Bounds on the lowest ²B₂ and ⁴B₂ levels of three electrons on charges 3/2, 1/2 and 3/2 (isosceles triangle with apex angle 90°, R = 1.25 bohr)

Three electrons move in the continuum around fixed point charges: X(1) and X(3) are each a distance R from X(2), at an angle of 90°, where R = 1.25. In atomic units Ĥ = h₁ + h₂ + h₃ + 1/r₁₂ + 1/r₁₃ + 1/r₂₃, with h = −∇²/2 − (3/2)/r_X(1) − (1/2)/r_X(2) − (3/2)/r_X(3). Energies omit the Coulomb energy among the centres, 2·(3/4)/1.25 + (9/4)/1.768 ≈ 2.473. The point group is C2v, with X(1) at (0, 0.88, −0.13), X(2) at (0, 0, 0.76) and X(3) at (0, −0.88, −0.13). In each of the sectors ²B₂ (transforming like y) and ⁴B₂, the levels are E₀ ≤ E₁ ≤ …, with each multiplet counted once. Enclose E₀.

Bounds are rounded outwards (lower ones and ρ down, upper ones up). Percentage gaps come from the printed numbers.

The simplest bound unites the centres. With the hydrogen-like g_A = −∇²/2 − 3.5/r_A, h = (3/7)g_X(1) + (1/7)g_X(2) + (3/7)g_X(3), so dropping the repulsion and filling each g's shells gives at least −13.78125 for doublets (1s² 2s) and −9.1875 for quartets (1s 2s 2p). The states of h below −0.286 are counted by the eigenvalues above 1 of its Birman–Schwinger kernel. Expanding that in 1518 Sturmians, with a bound on the rest, shows that eigenvalue number 31 is at most 0.969, so there are only 30: 13×a₁ + 7×b₂ + 7×b₁ + 3×a₂. Gaussian orbitals |i⟩ approximate those, and 3×a₁ + 2×b₂ + a₂ + b₁ more allow for correlation. Bounds on their residuals prove h ≥ Σ eᵢ|i⟩⟨i| − 0.286(1 − P), where P projects on all 37. These are the main ones used below, with their radius about the centre of charge, their mean inverse distance from each kind of centre (which shows where they sit) and their e:

orbital | √⟨r²⟩ | ⟨1/r_X(1)⟩ | ⟨1/r_X(2)⟩ | e
1a₁ | 1.14 | 1.11 | 0.95 | −2.6245
1b₂ | 1.45 | 1.13 | 0.71 | −1.9129
2a₁ | 1.94 | 0.60 | 0.81 | −1.2556
1b₁ | 2.08 | 0.56 | 0.57 | −1.1709
3a₁ | 2.9 | 0.45 | 0.44 | −0.9542
4a₁ | 2.7 | 0.51 | 0.46 | −0.7758
2b₂ | 3.6 | 0.41 | 0.36 | −0.7398
3b₂ | 3.2 | 0.40 | 0.38 | −0.6989
1a₂ | 3.2 | 0.40 | 0.37 | −0.6900
5a₁ | 3.5 | 0.34 | 0.36 | −0.6328

Without repulsion a configuration has its bare energy, the sum of its e. Bazley's projection restores part of the repulsion: by Cauchy–Schwarz, 1/r₁₂ is at least the operator that is (Q r₁₂ Q)⁻¹ on a set Q of orbital pairs and 0 elsewhere. One use of it is to split Ĥ into pairs, as half the sum of hᵢ + hⱼ + 2/rᵢⱼ. Each term is then above −3.515 (³B₂) as a triplet and −3.826 (¹A₁) as a singlet. That gives (3/4)(−3.515 − 3.826) ≥ −5.506 for doublets, which have on average 3/2 pairs of each kind, and (3/2)(−3.515) ≥ −5.273 for quartets, whose three pairs are all triplets. With the three projected repulsions kept together, a state with an electron outside P is only known to lie above the other two electrons' bound plus that electron's −0.286. That is a ceiling on the bounds, at −4.481 − 0.286 = −4.767 for doublets and −4.010 − 0.286 = −4.296 for quartets. With all pairs in Q, the sectors with the lowest bounds are:

sector | lowest configuration | bare | configurations | E₀ ≥
²B₂ | (1a₁)² 1b₂ | −2.6245 − 2.6245 − 1.9129 = −7.1619 | 4288 | −5.198
²A₁ | (1a₁)² 2a₁ | −2.6245 − 2.6245 − 1.2556 = −6.5046 | 4512 | −4.809
²B₁ | (1a₁)² 1b₁ | −2.6245 − 2.6245 − 1.1709 = −6.4199 | 4144 | −4.777
²A₂ | (1a₁)² 1a₂ | −2.6245 − 2.6245 − 0.6900 = −5.9390 | 3928 | ceiling
⁴B₂ | 1a₁ 1b₂ 2a₁ | −2.6245 − 1.9129 − 1.2556 = −5.7930 | 1982 | −4.368
⁴A₂ | 1a₁ 1b₂ 1b₁ | −2.6245 − 1.9129 − 1.1709 = −5.7083 | 1892 | −4.327
⁴A₁ | 1a₁ 1b₂ 2b₂ | −2.6245 − 1.9129 − 0.7398 = −5.2772 | 1968 | ceiling
⁴B₁ | 1a₁ 1b₂ 1a₂ | −2.6245 − 1.9129 − 0.6900 = −5.2274 | 1928 | ceiling

The next bare energies in ²B₂ are (1a₁)² 2b₂ at −5.9888, (1a₁)² 3b₂ at −5.9479 and 1a₁ 1b₂ 2a₁ at −5.7930. The next bare energies in ⁴B₂ are 1a₁ 1b₂ 3a₁ at −5.4916, 1a₁ 1b₂ 4a₁ at −5.3132 and 1a₁ 1b₂ 5a₁ at −5.1702. With Q limited to pairs of the lowest orbitals (29 s in all), the ceiling and the first two levels' bounds are:

orbitals | ²B₂ ceiling | E₀ ≥ | E₁ ≥ | ⁴B₂ ceiling | E₀ ≥ | E₁ ≥
2 | −4.833 | −5.326 | −5.306 | −4.337 | −5.306 | −5.005
3 | −4.829 | −5.321 | −5.283 | −4.337 | −5.005 | −4.826
4 | −4.827 | −5.318 | −5.280 | −4.337 | −5.005 | −4.826
6 | −4.812 | −5.295 | −5.266 | −4.325 | −4.672 | −4.633
9 | −4.810 | −5.285 | −4.927 | −4.321 | −4.668 | −4.629
13 | −4.808 | −5.282 | −4.924 | −4.321 | −4.526 | −4.457
30 | −4.801 | −5.270 | ceiling | −4.316 | −4.398 | −4.325
33 | −4.797 | −5.244 | ceiling | −4.308 | −4.384 | −4.315
37 | −4.767 | −5.198 | ceiling | −4.296 | −4.368 | −4.298

For a normalized ψ of K symmetrized correlated Gaussians, λ = ⟨Ĥ⟩ is an upper bound and r = (Ĥ − λ)ψ is the residual. If λ < ρ ≤ E₁, then (Ĥ − E₀)(Ĥ − ρ) ≥ 0, which gives Temple's E₀ ≥ λ − ‖r‖²/(ρ − λ). Even with half its kinetic energy, h is certified to stay above −3.8. So with T the electrons' kinetic energy and any s > 0, Ĥ + c ≥ (T + s)/2 for c = 11.4 + s/2. Dividing the product by Ĥ + c discounts the residual's short wavelengths, and gives the weighted bound E₀ ≥ λ − μ(ρ + c)/(ρ − λ) for a certified μ ≥ 2⟨r|(T + s)⁻¹|r⟩. Both norms are rounded up far enough to cover the rounding of λ.

²B₂ has ρ = −4.767, s = 2 and c = 12.4:

K | λ | ‖r‖² | μ | Temple's bound | weighted bound | seconds
2 | −4.990 | 4.01 | 0.218 | −23.0 | −12.452 | 0.3
4 | −5.038 | 2.80 | 0.130 | −15.4 | −8.700 | 0.5
8 | −5.097 | 2.45 | 0.0676 | −12.53 | −6.661 | 1
16 | −5.122 | 1.61 | 0.0250 | −9.66 | −5.660 | 1.9
32 | −5.130 | 0.935 | 0.00811 | −7.71 | −5.301 | 5.6
64 | −5.1336 | 0.517 | 0.00235 | −6.55 | −5.1826 | 23
128 | −5.1343 | 0.316 | 0.000590 | −5.995 | −5.1466 | 83

In the last row ρ − λ = 0.3673, so the weighted bound subtracts 0.000590·7.633/0.3673 ≤ 0.0123.

⁴B₂ has ρ = −4.298, s = 2 and c = 12.4:

K | λ | ‖r‖² | μ | Temple's bound | weighted bound | seconds
2 | −4.217 | 3.29 | 0.127 | no bound | no bound | 0.1
4 | −4.255 | 2.09 | 0.0528 | no bound | no bound | 0.3
8 | −4.301 | 2.16 | 0.0707 | −724.4 | −195.239 | 0.8
16 | −4.330 | 1.43 | 0.0339 | −49.1 | −12.914 | 2.1
32 | −4.343 | 0.879 | 0.0121 | −23.9 | −6.522 | 6.2
64 | −4.348 | 0.667 | 0.00356 | −17.7 | −4.925 | 20
128 | −4.349 | 0.321 | 0.000927 | −10.65 | −4.497 | 76

In the last row ρ − λ = 0.051, so the weighted bound subtracts 0.000927·8.102/0.051 ≤ 0.148.

Here are the lower bounds together. In brackets is each one's gap to the best upper bound, relative to the ionization energy (the ion's ground energy, from a separate trial function, less this level's upper bound: −4.452 + 5.134 = 0.682 for ²B₂) and the mean electron repulsion (1.268 for ⁴B₂).

method | ²B₂ | ⁴B₂
united centres | −13.782 (1268%) | −9.188 (382%)
bare | −7.1619 (297%) | −5.7930 (114%)
pairs | −5.506 (55%) | −5.273 (73%)
Bazley, 37 orbitals | −5.198 (9.3%) | −4.368 (1.5%)
Temple | −5.995 (126%) | −10.65 (497%)
weighted | −5.1466 (1.8%) | −4.497 (12%)
E₀ ∈ | [−5.1466, −5.1343] | [−4.368, −4.349]

⁴B₂ − ²B₂ is in [0.7663, 0.7976], and the first row whose bound on ⁴B₂ proves that order is "Bazley, 37 orbitals". Adding at least 2.472 for the centres puts ⁴B₂ above −1.896, at least 0.479 above separated centres with one 1s electron on a charge 3/2, one 1s electron on another charge 3/2 and one 1s electron on a charge 1/2 (−9/8 − 9/8 − 1/8 = −2.375). The lowest doublet is ²B₂, as the same methods give ²A₁ ≥ −4.809, ²B₁ ≥ −4.777 and at least −4.767 in every other sector. The lowest quartet is ⁴B₂, as the same methods give ⁴A₂ ≥ −4.327 and at least −4.296 in every other sector. The last trial functions have these means, which are not bounds (Σ runs over the electrons or their pairs, and equivalent centres are averaged):

state | kinetic energy | r₁₂ | Σ1/rᵢⱼ | Σ1/r_X(1) | Σ1/r_X(2)
²B₂ | 3.177 | 2.10 | 1.807 | 2.973 | 2.399
⁴B₂ | 3.130 | 2.83 | 1.268 | 2.564 | 2.112